Order of two Bloch levels at M in a hexagonal lattice with plane group p6mm

A particle in the infinite continuum has H = −∇² + V, with

V = 0.8 C₁ + 0.5 C₂ + 0.4 C₃ + 0.4 C₄
C₁ = cos x + cos y + cos(x − y)
C₂ = cos(2x − y) + cos(x − 2y) + cos(x + y)
C₃ = cos 2x + cos 2y + cos(2x − 2y)
C₄ = cos 3x + cos 3y + cos(3x − 3y)

The coordinates are the phases bᵢ·r of the cell's reciprocal basis, so ∇² = ∂x² + ∂x∂y + ∂y², with energies in units of ħ²b₁²/2m. Reciprocal vectors G = (h, j) have integer entries, and |G|² = h² + hj + j².

At Bloch vector k = (1/2, 0), sector A is even under (x, y) → (x, x − y), and odd under (−x, −x + y). Sector B is even under (−x, −x + y) and (−x, −y). Bound their lowest levels, E_A and E_B, and Δ = E_B − E_A.

Bounds are rounded outwards (lower ones down, upper ones up). Percentages, and bounds on Δ for this V, come from the printed numbers.

Term by term V ≥ −(0.8×3 + 0.5×3 + 0.4×3 + 0.4×3) = −6.3, and subdividing the cell proves V ≥ v = −1.55.

Sector A has symmetrized waves of kinetic energy 0.25, 1.75, 2.25, …, of which 15 are needed.

function | kinetic energy t | mean square
f₁ = sin(x/2) | 0.25 | 1/2
f₂ = sin(3x/2 − y) + sin(x/2 + y) | 1.75 | 1
f₃ = sin(3x/2) | 2.25 | 1/2
f₄ = sin(3x/2 − 2y) − sin(x/2 − 2y) | 3.25 | 1
f₅ = sin(5x/2 − y) + sin(3x/2 + y) | 4.75 | 1
f₆ = sin(5x/2 − 2y) + sin(x/2 + 2y) | 5.25 | 1
f₇ = sin(5x/2) | 6.25 | 1/2
f₈ = sin(5x/2 − 3y) − sin(x/2 − 3y) | 7.75 | 1
f₉ = sin(7x/2 − 2y) + sin(3x/2 + 2y) | 9.25 | 1
f₁₀ = sin(7x/2 − y) + sin(5x/2 + y) | 9.75 | 1
f₁₁ = sin(7x/2 − 3y) + sin(x/2 + 3y) | 10.75 | 1
f₁₂ = sin(7x/2) | 12.25 | 1/2
f₁₃ = sin(5x/2 − 4y) − sin(3x/2 − 4y) | 12.25 | 1
f₁₄ = sin(9x/2 − y) + sin(7x/2 + y) | 16.75 | 1
f₁₅ = sin(9x/2 − 4y) + sin(x/2 + 4y) | 18.25 | 1

C₁f₁ = −(1/2) f₁ + (1/2) f₂ + (1/2) f₃
C₂f₁ = −(1/2) f₂ + (1/2) f₄ + (1/2) f₅
C₃f₁ = −(1/2) f₃ − (1/2) f₄ + (1/2) f₆ + (1/2) f₇
C₄f₁ = −(1/2) f₇ − (1/2) f₈ + (1/2) f₁₁ + (1/2) f₁₂
Vf₁ = −0.4 f₁ + 0.15 f₂ + 0.2 f₃ + 0.05 f₄ + 0.25 f₅ + 0.2 f₆ − 0.2 f₈ + 0.2 f₁₁ + 0.2 f₁₂
C₁f₂ = f₁ + f₃ + (1/2) f₄ + (1/2) f₅ + (1/2) f₆
C₂f₂ = −f₁ + (1/2) f₂ − (1/2) f₄ + f₇ + (1/2) f₈ + (1/2) f₉
C₃f₂ = −(1/2) f₂ + (1/2) f₅ + (1/2) f₁₀ + (1/2) f₁₁
C₄f₂ = −(1/2) f₄ − (1/2) f₅ + (1/2) f₉ − (1/2) f₁₃ + (1/2) f₁₄ + (1/2) f₁₅
Vf₂ = 0.3 f₁ + 0.05 f₂ + 0.8 f₃ − 0.05 f₄ + 0.4 f₅ + 0.4 f₆ + 0.5 f₇ + 0.25 f₈ + 0.45 f₉ + 0.2 f₁₀ + 0.2 f₁₁ − 0.2 f₁₃ + 0.2 f₁₄ + 0.2 f₁₅

So f₁ has energy θ = 0.25 − 0.4 = −0.15, and squared couplings (after normalization) w₂ = 0.15²×2 = 0.045, w₃ = 0.2² = 0.04, w₄ = 0.05²×2 = 0.005, w₅ = 0.25²×2 = 0.125, w₆ = 0.2²×2 = 0.08, w₈ = 0.2²×2 = 0.08, w₁₁ = 0.2²×2 = 0.08 and w₁₂ = 0.2² = 0.04. Orthogonal to f₁ and f₂, H ≥ t + v ≥ 2.25 − 1.55 = 0.7. So E = −0.275 is a lower bound if the Schur complement of H − E on f₁ and f₂ is nonnegative. Each other function lowers that by at most the product of its couplings over t + v − E, which leaves 1/2 × [[a, b], [b, c]], with
a = 0.125 − 0.04/0.975 − 0.005/1.975 − 0.125/3.475 − 0.08/3.975 − 0.08/6.475 − 0.08/9.475 − 0.04/10.975 ≥ 0.0009
c = 4.15 − 0.64/0.975 − 0.005/1.975 − 0.32/3.475 − 0.32/3.975 − 0.25/4.975 − 0.125/6.475 − 0.405/7.975 − 0.08/8.475 − 0.08/9.475 − 0.08/10.975 − 0.08/15.475 − 0.08/16.975 ≥ 3.163
|b| = |0.3 − 0.16/0.975 + 0.005/1.975 − 0.2/3.475 − 0.16/3.975 + 0.1/6.475 − 0.08/9.475| ≤ 0.0477
As a > 0 and ac ≥ b², E_A ≥ −0.275. From above, f₁ + u f₂ has energy (−0.15 + 0.6 u + 3.6 u²)/(1 + 2 u²), and u = −0.076 gives E_A ≤ −0.172.

Sector B starts at t = 0.25, 0.75, 1.75, …, of which 14 are needed.

function | t | mean square
g₁ = cos(x/2) | 0.25 | 1/2
g₂ = cos(x/2 − y) | 0.75 | 1/2
g₃ = cos(3x/2 − y) + cos(x/2 + y) | 1.75 | 1
g₄ = cos(3x/2) | 2.25 | 1/2
g₅ = cos(3x/2 − 2y) + cos(x/2 − 2y) | 3.25 | 1
g₆ = cos(5x/2 − y) + cos(3x/2 + y) | 4.75 | 1
g₇ = cos(5x/2 − 2y) + cos(x/2 + 2y) | 5.25 | 1
g₈ = cos(5x/2) | 6.25 | 1/2
g₉ = cos(3x/2 − 3y) | 6.75 | 1/2
g₁₀ = cos(5x/2 − 3y) + cos(x/2 − 3y) | 7.75 | 1
g₁₁ = cos(7x/2 − y) + cos(5x/2 + y) | 9.75 | 1
g₁₂ = cos(7x/2 − 3y) + cos(x/2 + 3y) | 10.75 | 1
g₁₃ = cos(7x/2) | 12.25 | 1/2
g₁₄ = cos(7x/2 − 4y) + cos(x/2 − 4y) | 14.25 | 1

C₁g₁ = (1/2) g₁ + g₂ + (1/2) g₃ + (1/2) g₄
C₂g₁ = (1/2) g₃ + (1/2) g₅ + (1/2) g₆
C₃g₁ = (1/2) g₄ + (1/2) g₅ + (1/2) g₇ + (1/2) g₈
C₄g₁ = (1/2) g₈ + (1/2) g₁₀ + (1/2) g₁₂ + (1/2) g₁₃
Vg₁ = 0.4 g₁ + 0.8 g₂ + 0.65 g₃ + 0.6 g₄ + 0.45 g₅ + 0.25 g₆ + 0.2 g₇ + 0.4 g₈ + 0.2 g₁₀ + 0.2 g₁₂ + 0.2 g₁₃
C₁g₂ = g₁ + (1/2) g₃ + (1/2) g₅
C₂g₂ = (1/2) g₂ + g₄ + (1/2) g₇ + (1/2) g₉
C₃g₂ = (1/2) g₃ + (1/2) g₆ + (1/2) g₁₀
C₄g₂ = (1/2) g₇ + (1/2) g₁₁ + (1/2) g₁₄
Vg₂ = 0.8 g₁ + 0.25 g₂ + 0.6 g₃ + 0.5 g₄ + 0.4 g₅ + 0.2 g₆ + 0.45 g₇ + 0.25 g₉ + 0.2 g₁₀ + 0.2 g₁₁ + 0.2 g₁₄

Here θ = 0.25 + 0.4 = 0.65, and w₂ = 0.8² = 0.64, w₃ = 0.65²×2 = 0.845, w₄ = 0.6² = 0.36, w₅ = 0.45²×2 = 0.405, w₆ = 0.25²×2 = 0.125, w₇ = 0.2²×2 = 0.08, w₈ = 0.4² = 0.16, w₁₀ = 0.2²×2 = 0.08, w₁₂ = 0.2²×2 = 0.08 and w₁₃ = 0.2² = 0.04. Keeping g₁ and g₂, with E = −0.85 below 1.75 − 1.55:
a = 1.5 − 0.845/1.05 − 0.36/1.55 − 0.405/2.55 − 0.125/4.05 − 0.08/4.55 − 0.16/5.55 − 0.08/7.05 − 0.08/10.05 − 0.04/11.55 ≥ 0.204
c = 1.85 − 0.72/1.05 − 0.25/1.55 − 0.32/2.55 − 0.08/4.05 − 0.405/4.55 − 0.0625/6.05 − 0.08/7.05 − 0.08/9.05 − 0.08/13.55 ≥ 0.732
|b| = |0.8 − 0.78/1.05 − 0.3/1.55 − 0.36/2.55 − 0.1/4.05 − 0.18/4.55 − 0.08/7.05| ≤ 0.354
As a > 0 and ac ≥ b², E_B ≥ −0.85. From above, g₁ + u g₂ has energy (0.65 + 1.6 u + u²)/(1 + u²), and u = −0.8 gives E_B ≤ 0.01.

So far −0.678 ≤ Δ ≤ 0.285, which leaves the order open. Now let P project on a sector's n functions of least kinetic energy, listed above or not. Ritz's upper bound ignores the rest. Schur's lower bound keeps the couplings to them, but lowers V to −1.55 among them. Aronszajn's lowers W = V + 1.55 ≥ 0 to WP(PWP)⁻¹PW, and also bounds the second level, which Temple's inequality needs.

sector | n | Ritz (upper) | Schur | Aronszajn | Temple | (upper − best lower)/splitting | time
A | 1 | −0.15 | −0.36 | −0.33 | −1.28 | 114% | 3 ms
A | 3 | −0.182 | −0.248 | −0.242 | −0.420 | 38% | 3 ms
A | 7 | −0.207 | −0.235 | −0.234 | −0.346 | 17% | 3 ms
A | 16 | −0.230300 | −0.230401 | −0.230399 | −0.231621 | 0.063% | 4 ms
A | 36 | −0.23039099 | −0.23039161 | −0.23039161 | −0.23040684 | 0.00039% | 5 ms
B | 1 | 0.65 | −1.39 | −0.91 | no bound | 986% | 3 ms
B | 3 | −0.019 | −0.159 | −0.099 | −0.735 | 51% | 3 ms
B | 7 | −0.040 | −0.079 | −0.077 | −0.447 | 23% | 3 ms
B | 16 | −0.07208 | −0.07227 | −0.07226 | −0.07690 | 0.11% | 4 ms
B | 36 | −0.0722430 | −0.0722447 | −0.0722447 | −0.0723315 | 0.0011% | 6 ms

Hence 0.15814629 ≤ Δ ≤ 0.15814861, and A is lower. Among all the levels at this k (uncertified), E_A is band 1 and E_B is band 2.

First-order perturbation theory gives Δ = 0.8. Second order gives −0.15 − 0.045/1.5 − 0.04/2 − 0.005/3 − 0.125/4.5 − 0.08/5 − 0.08/7.5 − 0.08/10.5 − 0.04/12 ≈ −0.267 for A, which is provably too low, by about 23% of |Δ|. For B it gives 0.65 − 0.64/0.5 − 0.845/1.5 − 0.36/2 − 0.405/3 − 0.125/4.5 − 0.08/5 − 0.16/6 − 0.08/7.5 − 0.08/10.5 − 0.04/12 ≈ −1.600, which is provably too low, by about 966% of |Δ|.

With λV in place of V, the two unrounded second-order sums predict Δ ≈ 0.8 λ − 2.133 λ².

λ | predicted | certified Δ
−1 | −2.93 | [−2.68, −2.67]
0.25 | 0.0667 | [0.109, 0.110]
0.5 | −0.133 | [0.141, 0.142]
1 | −1.33 | [0.158, 0.159]
2 | −6.93 | [0.158, 0.159]
4 | −30.9 | [0.131, 0.132]